Choosing N-representability conditions beyond P, Q and G: 7 electrons in 8 orbitals of the radical [BeH][N][AlH2] with its N–Be–H4 angle at 95°

The radical AlBeH₃N (SMILES [BeH][N][AlH2]), with its N–Be–H4 angle set to 95°. It lies in the xy plane. Bond lengths in Å: N–Al 1.76; Be–H4 1.27; Al–H6 1.56. We keep 7 electrons in 8 localized ROHF/cc-pVDZ orbitals of the doublet, and freeze the other 20. Filled in the mean field: 1 = σ(N–Al), 2 = σ(Be–H4), 3 = σ(Al–H6). Half filled: 4 = p(N). Empty: 5 = pz(Be), 6 = σ*(N–Al), 7 = σ*(Al–H6), 8 = σ*(Be–H4).

H = Σ h_pq E_pq + ½ Σ (pq|rs)(E_pq E_rs − δ_qr E_ps), where E_pq = a_p†a_q + b_p†b_q, and a and b annihilate up and down electrons. Our bounds are for this finite model, defined by these rounded integrals, with h_pq = h_qp, (pq|rs) = (qp|rs) = (rs|pq) and all others zero. Repulsion integrals under 10 were replaced by their mean field. All energies are in millihartree.
h11 = −2861, h22 = −1970, h33 = −1927, h44 = −2373, h55 = −1547, h66 = −1632, h77 = −1407, h88 = −1223, h12 = −3, h13 = −46, h14 = −28, h16 = −248, h17 = 30, h23 = −7, h24 = −161, h26 = −17, h27 = 11, h28 = 98, h34 = −33, h36 = 107, h37 = 21, h46 = 52, h47 = 79, h48 = 22, h67 = 195, h68 = 45, h78 = −6
(11|11) = 716, (11|22) = 223, (11|33) = 232, (11|44) = 543, (11|55) = 280, (11|66) = 449, (11|77) = 275, (11|88) = 218, (22|22) = 551, (22|33) = 127, (22|44) = 271, (22|55) = 323, (22|66) = 173, (22|77) = 139, (22|88) = 510, (33|33) = 554, (33|44) = 189, (33|55) = 130, (33|66) = 269, (33|77) = 456, (33|88) = 123, (44|44) = 574, (44|55) = 305, (44|66) = 359, (44|77) = 229, (44|88) = 262, (55|55) = 358, (55|66) = 205, (55|77) = 149, (55|88) = 324, (66|66) = 358, (66|77) = 284, (66|88) = 170, (77|77) = 417, (77|88) = 136, (88|88) = 509
(14|14) = 60, (15|15) = 14, (16|16) = 91, (17|17) = 10, (24|24) = 21, (25|25) = 26, (28|28) = 118, (36|36) = 16, (37|37) = 104, (46|46) = 16, (47|47) = 13, (58|58) = 30, (67|67) = 26
(11|12) = 10, (11|16) = 139, (11|17) = −36, (11|24) = 57, (11|34) = 18, (11|36) = −31, (11|37) = 31, (11|46) = −16, (11|47) = −37, (11|48) = −22, (11|67) = −47, (22|12) = −10, (22|14) = 13, (22|16) = 22, (22|24) = −40, (22|26) = 17, (22|28) = −98, (22|36) = −11, (22|46) = −10, (22|47) = −16, (22|48) = 18, (22|67) = −15, (22|68) = −15, (33|16) = −22, (33|17) = 24, (33|24) = 13, (33|34) = −20, (33|37) = −103, (33|47) = 20, (33|67) = −10, (44|16) = 115, (44|17) = −33, (44|24) = 60, (44|27) = −11, (44|34) = 18, (44|36) = −22, (44|37) = 20, (44|46) = −18, (44|47) = −53, (44|48) = −18, (44|67) = −31, (55|16) = 43, (55|17) = −13, (55|28) = 27, (55|36) = −11, (55|37) = 10, (55|47) = −21, (55|67) = −14, (66|16) = 50, (66|17) = −11, (66|24) = 34, (66|36) = −12, (66|37) = 24, (66|47) = −12, (66|48) = −11, (66|67) = −20, (77|16) = −12, (77|17) = 17, (77|24) = 18, (77|34) = −12, (77|37) = −75, (77|47) = 13, (77|67) = −11, (88|14) = 10, (88|16) = 22, (88|24) = −38, (88|26) = 15, (88|28) = −102, (88|36) = −10, (88|47) = −15, (88|48) = 19, (88|67) = −13, (88|68) = −15
(13|37) = 10, (14|46) = 14, (14|67) = −16, (16|17) = −21, (16|24) = 15, (16|46) = −11, (16|47) = −23, (16|48) = −10, (24|28) = 13, (25|58) = 25, (28|48) = −21, (34|37) = 11, (36|67) = 16

How cheaply can we bound the energy E of the lowest doublet to within 1.5? The variational 2-RDM (two-electron reduced density matrix) lower bound, or bootstrap, is a semidefinite program. Its unknowns are the one- and two-body moments (expectation values), and it minimizes ⟨H⟩ under conditions that the true state meets. The moments that it finds, the minimizer, need not be those of any state. They can be taken real, and averaged over spin rotations and the changes of orbitals' signs that leave H unchanged. For an open shell, averaging over rotations makes the program smaller but the bound weaker. We start with the sum rules ⟨N⟩ = 7, ⟨E_pq N⟩ = 7⟨E_pq⟩ and ⟨S²⟩ = ¾, and with ⟨O†O⟩ ≥ 0 for every O that removes two electrons (the P condition), adds two (Q) or moves one (G). At each step we try further conditions, going on to larger ones, up to a limit, if none gains much. We shortlist them by their results, and from that list keep the cheapest that meets the target, or else the cheapest that gains at least two thirds as much as the best.

For orbital 1, say, α1 = a1†a1, β1 = b1†b1, α1′ = 1 − α1, n1 = E11, m1 = 2 − n1, S1 is its spin, and z1, s1 and d1 project on zero, single and double occupation. A configuration lists the number of electrons in each orbital. The upper bound comes from a truncated configuration-interaction (CI) trial state, here CI in the configurations 22210000, 22010020, 20210002, 02210200, 12210100, 20212000, 11220100, 02210110, 12200110, 21200002, 22020010 and 20220001, at −9842.11. Its main configurations, with their weights rounded down, are 22210000 97.9%, 22010020 0.75%, 20210002 0.66%, 02210200 0.29%, 12210100 0.06%, 20212000 0.05%. We build several such states with the help of full CI, which is affordable here, and pick one with a small error. Full CI also guides the search, by showing how much is left to gain. Numbers are computed in floating point unless they are called proved. Proved bounds are rounded outwards. Unproved energies and gains can be off by 1 in their last digit, as we round them so that they add up. Working uses the printed numbers, an expectation value given without working uses the unrounded moments, and a 0 may be a small number rounded.

Step 1. P, Q and G give −9847.39, which leaves a gap of 5.28. We show a few of the moments, rounded, in units of 10⁻⁴. We mostly pick ones that differ a lot from the trial state's, or that a test below depends on.
moment | meaning | trial state | minimizer
z1 | σ(N–Al) empty | 33 | 58
z3 | σ(Al–H6) empty | 78 | 96
m1m3 | holes in σ(N–Al) times holes in σ(Al–H6) | 0 | 174
m3n6 | holes in σ(Al–H6) times electrons in σ*(N–Al) | 0 | 162
S3·S4 | spin correlation of σ(Al–H6) and p(N) | 0 | 23
E61² | a pair from σ(N–Al) to σ*(N–Al) | −1075 | −1258
E41E64 | electrons from σ(N–Al) to p(N) and from p(N) to σ*(N–Al) | −245 | −587
Against the trial state, the minimizer changes the terms of H that move no electrons by +8.1. Among the others, it saves most on moving a pair from σ(N–Al) to σ*(N–Al) (−1.7), then a pair from σ(Al–H6) to σ*(Al–H6) (−1.5), then two electrons from σ(N–Al) and p(N) to σ*(N–Al) and σ*(Al–H6) (−1.5).

Erdahl's T1 condition is ⟨O†O + OO†⟩ ≥ 0 for any sum O of products of three annihilators. The three-body terms cancel. T2 is like T1, but for products of a creator followed by two annihilators. The negative eigenvalues of the whole T1 matrix, over spin orbitals, add up to −1228 in those units, with most weight on products of the orbitals 367 (10%), 347 (8%), 146 (7%) and 126 (4%). Those of T2 add up to −5750, led by 1†37 (3%), 3†17 (3%), 6†16 (2%) and 7†16 (2%).

To find the numbered tests, we scan thousands of simple inequalities at the minimizer, and pick a few that it breaks, favouring short ones with a large estimated gain.

(1) The spin of p(N) can couple to σ(Al–H6) only while that holds one electron, and S3·S4 is −¾ in a singlet and ¼ in a triplet. So S3·S4 ≤ ¼ s3.
⟨¼ s3 − S3·S4⟩ = ¼(2) − 23 = −22.5, which is impossible. The trial state gives 0.

(2) This tests the amplitude for moving an electron from σ(N–Al) to σ*(N–Al) with the T2 operators u = b1†a1a6 and v = b4†a1a4, writing (u,v) for ⟨u†v + vu†⟩.
(u,u) = ⟨α1β1′α6 + α1′β1α6′⟩ = ⟨α1′ − α1′β1′ − α1′α6 + β1′α6⟩ = 70 − 58 − 67 + 56 = 1
(v,v) = ⟨α1α4β4′ + α1′α4′β4⟩ = ⟨α4 − α1′α4 + α1′β4 − α4β4⟩ = 5001 − 44 + 43 − 24 = 4976
(u,v) = ⟨−a6†b4†b1a4⟩ = 224
For O = 20u − v, (O,O) = 400(1) + 4976 − 40(224) = −3584, which is impossible. The trial state gives 2451.

T2′ extends T2 by letting each of its two squares add its own single annihilators, on any of the same orbitals, to O. Braces limit O to some orbitals. Three sets in braces give the orbitals for each of O's three factors. Doublet or quartet limits O to that spin. We can ask that a few orbitals have a positive reduced density matrix, with only the electron numbers and spins that the other orbitals can complete. Its higher moments are new unknowns, shared with any other condition on those orbitals.
A condition's cost is its number of Lagrange multipliers: one for an equation or inequality, and r(r + 1)/2 for each spin block with r rows, which makes 6304 for P, Q and G. Its least eigenvalue is that of its matrix at the current minimizer, in the moments' units, with a row for each distinct product of operators. Its gain is the rise in the bound when we add it and solve again. A density matrix has a row for each allowed state. Higher moments are chosen to make the least eigenvalue as large as possible, even where kept conditions share them.
To search for good orbitals for a type of condition, we estimate the gains of many choices, solve with up to three of the most promising, and list the best. Other candidates may just take the orbitals of a numbered test. In all we solve with 14 conditions, and list 9.
condition | cost | least eigenvalue | gain
(1) alone | 1 | – | 0.03
density matrix of {3,4} | 15 | −13 | 0.07
T2 on {3,4} | 39 | −34 | 0.06
quartet T2 on {1,4,6} | 45 | −13 | 0.33
density matrix of {1,4,6} | 105 | −1.9 | 0.81
T1 on {1,4,6,7} | 220 | −27 | 0.69
(2) for every choice of orbitals | 336 | – | 0.21
density matrices of all pairs | 420 | −13 | 0.17
T2′ on {1,6}†{1,4}{4,6,7} | 520 | −29 | 0.80
We keep the density matrix of {1,4,6}, and the gap falls to 4.47.

Step 2.
moment | meaning | trial state | minimizer
z2 | σ(Be–H4) empty | 74 | 86
m1m3 | holes in σ(N–Al) times holes in σ(Al–H6) | 0 | 156
m3n6 | holes in σ(Al–H6) times electrons in σ*(N–Al) | 0 | 153
m3n7 | holes in σ(Al–H6) times electrons in σ*(Al–H6) | 306 | 368
E73² | a pair from σ(Al–H6) to σ*(Al–H6) | −1719 | −1875

The negative eigenvalues of T1 add up to −1207, led by 347 (9%), 367 (8%), 248 (5%) and 136 (4%). Those of T2 add up to −5295, led by 1†37 (3%), 3†17 (3%), 7†16 (2%) and 7†17 (2%).

(3) X = β4 + α7 − α3′ takes integer values, so X(X − 1) ≥ 0.
⟨½X(X − 1)⟩ = ⟨α3′ − α3′β4 − α3′α7 + β4α7⟩ = 99 − 61 − 92 + 42 = −12, which is impossible. The trial state gives 0.8.

(4) The spin of p(N) can couple to σ(Be–H4) only while that holds one electron. So S2·S4 ≥ −¾ s2.
⟨¾ s2 + S2·S4⟩ = ¾(2) + (−18) = −16.5, which is impossible. The trial state gives 4.9. Mixing in 16.5/21.4 ≈ 77% of the trial state would repair it, so alone it can close at most that much of the gap.

We solve with 14 conditions, and list 9.
condition | cost | least eigenvalue | gain
(4) alone | 1 | – | 0.01
density matrix of {2,4} | 15 | −2.8 | 0.04
density matrix of {3,4,7} | 105 | −2.7 | 0.09
(3) for every choice of orbitals | 168 | – | 0.05
T1 on {1,3,6,7} | 220 | −25 | 0.54
quartet T2 on {1,4,6,7} | 300 | −19 | 0.45
T2 on {1,3,7} | 423 | −37 | 0.39
T1 on {3,7}{1,3,4,6}{1,4,6,7} | 573 | −34 | 1.02
T2′ on {1,3,4,7}†{7}{1,3,4} | 606 | −22 | 0.28
We keep T1 on {3,7}{1,3,4,6}{1,4,6,7}, and the gap falls to 3.45.

Step 3. The unit is now 10⁻⁵.
moment | meaning | trial state | minimizer
d5 | pz(Be) doubly occupied | 56 | 122
m2m3 | holes in σ(Be–H4) times holes in σ(Al–H6) | 0 | 1449
m3n8 | holes in σ(Al–H6) times electrons in σ*(Be–H4) | 0 | 1333
S4·S5 | spin correlation of p(N) and pz(Be) | 0 | 42
E73² | a pair from σ(Al–H6) to σ*(Al–H6) | −17192 | −18189

The negative eigenvalues of T1 add up to −7844, led by 248 (6%), 347 (6%), 278 (5%) and 146 (5%). Those of T2 add up to −37614, led by 2†24 (2%), 4†28 (2%), 8†28 (2%) and 7†37 (2%).

(5) X = β4 + α5 − β5 takes integer values, so X(X − 1) ≥ 0.
⟨½X(X − 1)⟩ = ⟨β5 + β4α5 − β4β5 − α5β5⟩ = 127 + 57 − 85 − 122 = −23, which is impossible. The trial state gives 0.

We solve with 26 conditions, and list 12. From a long list like this one we also drop some at random, but never the best of all.
condition | cost | least eigenvalue | gain
density matrix of {4,5} | 15 | −20 | 0.00
(5) for every choice of orbitals | 56 | – | 0.01
T1 on {4}{2,7,8}{2,4,6,8} | 174 | −156 | 0.05
T1 on {1,3,6,7} | 220 | −62 | 0.10
density matrices of all pairs | 420 | −24 | 0.03
T2′ on {1,2,4}†{2,4}{2,4,7} | 573 | −122 | 0.05
T1 on {1,3,4,6,7} | 875 | −117 | 0.25
density matrix of {1,4,6,7} | 944 | −3.3 | 0.59
T1 on {2,4}{1,4,6,7,8}{2,4,6,7,8} | 1312 | −211 | 0.21
T1 on {1,3,4,5,6,7} | 2695 | −129 | 0.38
T2′ on {1,4,6,7} | 2928 | −152 | 0.38
T2′ on {1,2,4,6,7}†{2,4}{2,4,7,8} | 2953 | −268 | 0.20
We keep the density matrix of {1,4,6,7}, and the gap falls to 2.86.

Step 4. The unit is now 10⁻⁴.
moment | meaning | trial state | minimizer
z2 | σ(Be–H4) empty | 74 | 85
m2m3 | holes in σ(Be–H4) times holes in σ(Al–H6) | 0 | 134
m2n7 | holes in σ(Be–H4) times electrons in σ*(Al–H6) | 0 | 119
S2·S4 | spin correlation of σ(Be–H4) and p(N) | 0 | −14
E82² | a pair from σ(Be–H4) to σ*(Be–H4) | −1612 | −1688
Against the trial state, the minimizer changes the terms of H that move no electrons by +5.83. Among the others, it saves most on moving a pair from σ(Be–H4) to σ*(Be–H4) (−0.90), then a pair from σ(Al–H6) to σ*(Al–H6) (−0.90), then a pair from σ(N–Al) to σ*(N–Al) (−0.89).

The negative eigenvalues of T1 add up to −769, led by 248 (6%), 238 (6%), 278 (5%) and 347 (5%). Those of T2 add up to −3576, led by 2†24 (3%), 4†28 (2%), 2†27 (2%) and 2†23 (2%).

(6) W = S2·S4 − S2·S7 vanishes unless σ(Be–H4) has an unpaired electron. If only orbital 4 has one too, W ≥ −¾, and if only 7 has, W ≥ −¼. If both have, W is 0 in the quartet and ±½√3 in the doublets. So, rounding down, W ≥ −⅞ s2.
⟨⅞ s2 + S2·S4 − S2·S7⟩ = ⅞(4) + (−14) − 1 = −11.5, which is impossible. The trial state gives 5.7. So alone it can close at most 11.5/17.2 ≈ 67% of the gap.

We solve with 19 conditions, and list 12.
condition | cost | least eigenvalue | gain
(6) alone | 1 | – | 0.01
quartet T2 on {2,3,4,6} | 300 | −16 | 0.07
density matrices of all pairs | 420 | −2.8 | 0.04
T1 on {1,2,4,6,8} | 875 | −24 | 0.12
T2′ on {2,6,7,8}†{2,4}{2,4,8} | 981 | −20 | 0.20
density matrices of {1,2,4,6} and {1,2,4,8} | 1888 | −0.78 | 0.69
quartet T2 on {1,2,4,6,7,8} | 4095 | −16 | 0.27
T1 on {1,2,3,4,8}{1,2,3,6,8}{2,3,4,6,7,8} | 6090 | −31 | 0.35
T1 on {1,2,4,5,6,7,8} | 6958 | −29 | 0.46
quartet T2 on {1,2,3,4,7,8}†{1,3,4,6,7,8}{2,3,4,6,7,8} | 8001 | −21 | 0.33
T2 on {2,3,4,6,8}†{2,3,4,8}{3,4,6,7,8} | 14575 | −43 | 0.43
all of T1 | 15792 | −33 | 0.70
We keep the density matrices of {1,2,4,6} and {1,2,4,8}, and the gap falls to 2.17.

Step 5.
moment | meaning | trial state | minimizer
m2m3 | holes in σ(Be–H4) times holes in σ(Al–H6) | 0 | 136
m2n7 | holes in σ(Be–H4) times electrons in σ*(Al–H6) | 0 | 129
E73² | a pair from σ(Al–H6) to σ*(Al–H6) | −1719 | −1810
E82² | a pair from σ(Be–H4) to σ*(Be–H4) | −1612 | −1663
E42n7 | an electron from σ(Be–H4) to p(N), times electrons in σ*(Al–H6) | 0 | −105

The negative eigenvalues of T1 add up to −510, led by 238 (15%), 378 (7%), 447 (7%) and 348 (7%). Those of T2 add up to −2288, led by 2†27 (4%), 7†28 (4%), 2†23 (3%) and 7†37 (3%).

(7) This tests the amplitude for moving an electron from σ(Be–H4) to p(N) with the T2 operators u = b2†a2a7, v = b4†a2a7 and w = b7†a2a7.
(u,u) = ⟨α2β2′α7 + α2′β2α7′⟩ = ⟨α2′ − α2′β2′ − α2′α7 + β2′α7⟩ = 86 − 80 − 32 + 33 = 7
(v,v) = ⟨α2β4′α7 + α2′β4α7′⟩ = ⟨α7 + α2′β4 − α2′α7 − β4α7⟩ = 91 + 45 − 32 − 47 = 57
(w,w) = ⟨α2α7β7′ + α2′α7′β7⟩ = ⟨α7 − α2′α7 + α2′β7 − α7β7⟩ = 91 − 32 + 33 − 84 = 8
(u,v) = ⟨b4†b2α2′ − b4†b2α7⟩ = 8 − (−28) = 36
(u,w) = ⟨b7†b2α2′ − b7†b2α7⟩ = 1 − 1 = 0
(v,w) = ⟨b7†b4α2′ − b7†b4α7⟩ = −5 − 7 = −12
For O = 2u − v − w, (O,O) = 4(7) + 57 + 8 − 4(36) − 4(0) + 2(−12) = −75, which is impossible. The trial state gives 55.

condition | cost | least eigenvalue | gain
density matrix of {2,4,7} | 105 | −2.1 | 0.09
(7) for every choice of orbitals | 336 | – | 0.02
density matrices of all pairs | 420 | −0.70 | 0.00
T2′ on {2,4,7}†{2,3,4,7}{1,2,3,7,8} | 6468 | −60 | 0.12
T2 on {1,2,3,4,7} | 9150 | −61 | 0.14
all of T1 | 15792 | −40 | 0.36
We keep all of T1, and the gap falls to 1.81.

Step 6.
moment | meaning | trial state | minimizer
m2m3 | holes in σ(Be–H4) times holes in σ(Al–H6) | 0 | 36
m2n7 | holes in σ(Be–H4) times electrons in σ*(Al–H6) | 0 | 35
m3n6 | holes in σ(Al–H6) times electrons in σ*(N–Al) | 0 | 36
E73² | a pair from σ(Al–H6) to σ*(Al–H6) | −1719 | −1797
E82² | a pair from σ(Be–H4) to σ*(Be–H4) | −1612 | −1655

The negative eigenvalues of T2 add up to −285, led by 7†37 (6%), 2†27 (4%), 4†37 (4%) and 2†24 (3%).

We solve with 6 conditions, and list 5.
condition | cost | least eigenvalue | gain
density matrix of {1,3,4,7} | 944 | −0.10 | 0.24
T2 on {1,2,3,4,7} | 9150 | −12 | 0.04
T2′ on {1,2,3,4,6,7,8}†{2,3,4,7,8}{2,3,4,7,8} | 20440 | −16 | 0.09
quartet T2 | 25200 | −2.2 | 0.02
T2′ on {1,2,3,4,6,7}†{1,3,4,6,7}{1,3,6,7,8} | 27966 | −18 | 0.37
We keep T2′ on {1,2,3,4,6,7}†{1,3,4,6,7}{1,3,6,7,8}, and the gap falls to 1.44.

These six additions cost 47268, and meet the target. Leaving out each addition in turn would lose 0.00, 0.00, 0.05, 0.25, 0.16 and 0.37. So the density matrix of {1,4,6,7}, the costliest that the target can spare, could now be dropped, which would save 944 and leave a gap of 1.49. For comparison, P, Q and G would leave 2.62 with all of T1 at a cost of 15792, or 1.19 with all of T2′ at a cost of 164856.

For the member of the multiplet with Sz = S, which S₊ annihilates, instead of the average over rotations, P, Q and G alone would cost 18200 and leave an energy gap of 3.14.

For the conditions that we kept, the Lagrange multipliers write H as a constant plus terms with nonnegative expectation values (a sum-of-squares certificate, too long to print). Rounding them and the trial state, checking in exact arithmetic and rounding the result outwards proves −9843.56 ≤ E ≤ −9842.10.
Evaluating the certificate in the trial state shows where the remaining gap is, rounded so as to add up: 0.09 in P, 0.15 in Q, 0.20 in G, 0.05 in the density matrix of {1,4,6,7}, 0.13 in the density matrices of {1,2,4,6} and {1,2,4,8}, 0.25 in all of T1 and 0.57 in T2′ on {1,2,3,4,6,7}†{1,3,4,6,7}{1,3,6,7,8}. The other conditions have under 0.01 each. Full CI gives −9843.19, so 1.08 of the gap is the trial state's own error.